Sums of squares for the cluster–Ising chain

Each site n ∈ ℤ has a spin ½, with Pauli matrices Xₙ, Yₙ, Zₙ, and

H = Σₙ [−XₙZₙ₊₁Xₙ₊₂ + 0.5 YₙYₙ₊₁].

Bound the ground-state energy per site, e, by writing H as a constant plus squares.

Bounds are rounded outwards (lower ones down, upper ones up), but values after ≈ are rounded to the nearest. Gaps come from the printed numbers, unless stated otherwise.

Term by term, e ≥ −1.5. Anticommuting terms do better: (−X₁Z₂X₃ + 0.5Y₃Y₄)² = 1.25, so e ≥ −√1.25 ≥ −1.119.

A square A†A has a nonnegative mean, and a Pauli string's lies in [−1, 1]. Write ≃ for equality once summed over translates.
A = 9 + 4Y₃Y₄ − 8X₁Z₂X₃ has A†A = 161 + 72Y₃Y₄ − 144X₁Z₂X₃ ≃ 161 + 72Y₁Y₂ − 144X₁Z₂X₃.
The summand of H is then ≃ (1/144) A†A − 161/144, so e ≥ −161/144 ≈ −1.1181. That does no better than the anticommuting sets.

Matrix-product states of bond dimension χ give e ≤ −0.99999 (χ = 2), −1.062 (χ = 4), −1.0634 (χ = 8) and −1.0635 (χ = 16 to 32). The best product state found has −0.5000, which puts the correlation energy at about 0.5635. Gaps to −1.0635 below are fractions of that.

A semidefinite program finds the best squares built from all strings, of limited length, in a window of sites, with leftover terms of H bounded by their size:

most factors | most sites spanned | window | strings | e ≥ | gap | time
1 | 1 | 4 | 13 | −1.5 | 77% | 0.02 s
1 | 1 | 12 | 37 | −1.5 | 77% | 0.02 s
2 | 2 | 4 | 40 | −1.11804 | 9.7% | 0.03 s
2 | 2 | 10 | 112 | −1.116 | 9.3% | 0.05 s
2 | 3 | 6 | 100 | −1.11804 | 9.7% | 0.04 s
3 | 3 | 4 | 112 | −1.11804 | 9.7% | 0.04 s
3 | 3 | 6 | 208 | −1.11804 | 9.7% | 0.09 s
2 | 3 | 10 | 184 | −1.094 | 5.4% | 0.1 s
3 | 3 | 8 | 304 | −1.079 | 2.8% | 0.3 s
3 | 3 | 12 | 496 | −1.0732 | 1.7% | 1 s
3 | 4 | 6 | 397 | −1.11804 | 9.7% | 0.2 s
4 | 4 | 6 | 640 | −1.11804 | 9.7% | 1 s
4 | 4 | 8 | 1024 | −1.078 | 2.6% | 11 s

So −1.0732 ≤ e ≤ −1.0635. The lower bound comes from the row (3, 3, 12), by a separate certificate that is not printed. The row (3, 3, 8) falls from −1.079 to −1.082 when the squares may not use YₙZₙ₊₁Yₙ₊₂ anywhere, −1.082 without Zₙ, −1.080 without XₙZₙ₊₁Yₙ₊₂, −1.080 without YₙZₙ₊₁Xₙ₊₂, −1.080 without XₙXₙ₊₁, −1.080 without YₙXₙ₊₁ and −1.080 without XₙYₙ₊₁. Dropping Xₙ alone widens its unrounded gap by under 1%. Other strings, which it uses no more than these, were not tested.

uncertified mean | best row's optimum | trial state
XₙZₙ₊₁Xₙ₊₂ | 0.918 | 0.934
YₙYₙ₊₁ | −0.311 | −0.259